Lower bounds from smaller clusters, for charges (+3, +3, −2, −2) of masses (2, 1, 1, 1) in a plane

Four point charges move in a continuous plane, with H = Σ pᵢ²/2mᵢ + Σᵢ<ⱼ qᵢqⱼ/rᵢⱼ and ħ = 1. Particles 1 to 4 have charges +3, +3, −2, −2 and masses 2, 1, 1, 1. E is the bottom of the spectrum, at zero total momentum, with identical particles symmetric in space. Labels such as 13 name groups of particles. Bound E by splitting H.

Bounds are rounded outwards (lower ones down, upper ones up). Gaps, and percentages of them, come from the printed numbers.

If H is split into pieces, E is at least the sum of their ground energies. An attraction −g/r with kinetic energy νk²/2, where the momentum k is conjugate to the separation, has the ground energy −2g²/ν. An isolated pair has ν = 1/mᵢ + 1/mⱼ:
attracting pairs | g | ν | energy alone
13, 14 | 6 | 1.5 | −48
23, 24 | 6 | 2 | −36

Drop the repulsions (12, 34) and divide each particle's kinetic energy equally among its attractions. Rounded down, the pairs get ν₁₃ = ν₁₄ = 0.75; ν₂₃ = ν₂₄ = 1, so E ≥ −2[2 × 36/0.75 + 2 × 36/1] = −336.00. Better, particle 1 gives 0.5 to 13 and 0.5 to 14; 2 gives 0.5 to 23 and 0.5 to 24; 3 gives 0.62 to 13 and 0.38 to 23; 4 gives 0.62 to 14 and 0.38 to 24. Then ν₁₃ = ν₁₄ = 0.87; ν₂₃ = ν₂₄ = 0.88, and E ≥ −2[2 × 36/0.87 + 2 × 36/0.88] ≥ −329.16.

At zero total momentum p₁ can be eliminated, and any combination Σcₙpₙ with cⱼ − cᵢ = 1 (and c₁ = 0) is conjugate to the separation of i and j. A semidefinite program picks
k₁₃ = 0.472p₂ + p₃ + 0.28p₄, ν₁₃ = 1.167
k₁₄ = 0.472p₂ + 0.28p₃ + p₄, ν₁₄ = 1.167
k₂₃ = −0.603p₂ + 0.397p₃ − 0.144p₄, ν₂₃ = 1.347
k₂₄ = −0.603p₂ − 0.144p₃ + 0.397p₄, ν₂₄ = 1.347
To three decimals, Σνk² is 1.5p₂² + 1.499p₃² + 1.499p₄² + 0.999p₂·p₃ + 0.999p₂·p₄ + 0.999p₃·p₄, and twice the kinetic energy is 1.5p₂² + 1.5p₃² + 1.5p₄² + p₂·p₃ + p₂·p₄ + p₃·p₄. Unrounded, the latter minus the former is positive semidefinite. So E ≥ −2[2 × 36/1.167 + 2 × 36/1.347] ≥ −230.30.

A triple can also keep part of a repulsion. Each takes a positive part of the kinetic form, which fixes its three ν (rounded here, with their shares of the isolated values; the rest of each is spent in triples that lack that pair). Its energy is at least inf (hφ)/φ for its Hamiltonian h and any φ > 0 (Barta). Here log φ is a polynomial of 255 terms in compactified distances, and Bernstein expansions verify the infimum. With optimized shares:
134: potential −2.7/r₁₃ − 2.7/r₁₄ + 3.12/r₃₄, with ν₁₃ = 0.6390 (43%), ν₁₄ = 0.6390 (43%), ν₃₄ = 0.1754 (8.8%). Its pair 13 alone would have −22.82, and the triple is above −25.112.
234: potential −0.96/r₂₃ − 0.96/r₂₄ + 0.88/r₃₄, with ν₂₃ = 0.3247 (16%), ν₂₄ = 0.3247 (16%), ν₃₄ = 0.0313 (1.6%). Its pair 23 alone would have −5.677, and the triple is above −7.548.
123 (and likewise 124): potential −3.3/r₁₃ − 5.04/r₂₃ + 4.5/r₁₂, with ν₁₃ = 0.8186 (55%), ν₂₃ = 1.4861 (74%), ν₁₂ = 0.3130 (21%). Its pair 23 alone would have −34.19, and the triple is above −35.943, by a smaller φ of 107 terms.
So E ≥ −25.112 − 7.548 − 2 × 35.943 ≥ −104.55.

From above, 200 correlated Gaussians give E ≤ −88.36, in ball arithmetic. Relative to that energy:
pieces | E ≥ | gap | seconds
pairs, equal shares | −336.00 | 280% | –
pairs, tuned shares | −329.16 | 273% | –
pairs, mixed momenta | −230.30 | 161% | 0.02
triples | −104.55 | 18% | 150
Thus −104.55 ≤ E ≤ −88.36, from the row for triples. Triples close 89% of the gap that pairs leave.

The rest is uncertified. The triples' own trial energies add up to −101.62, so up to about 18% of their gap comes from bounding them, and the rest from the splitting. With the repulsions dropped, the best triples would give about −221. In the Gaussian state the repulsion is 43.5 (12) and 24.8 (34), or 48% of the pairs' gap of 141.94. Each triple's mean in that state exceeds its bound. The last column is the loss, relative to |E|, of the best splitting without that triple and its copies.
triple | mean | excess, over all copies | loss without it
134 | −20.453 | 4.659 | 10%
234 | −5.112 | 2.436 | 1.1%
123 (×2) | −31.398 | 9.090 | 83%

The relaxations' optimal ⟨1/r⟩, beside the Gaussian state's:
pairs | coupling | pairs' optimum | triples' optimum | Gaussians
12 | +9 | dropped | 4.6 | 4.83
13, 14 | −6 | 20.6 | 12 | 11.7
23, 24 | −6 | 17.8 | 10 | 8.67
34 | +4 | dropped | 4.9 | 6.20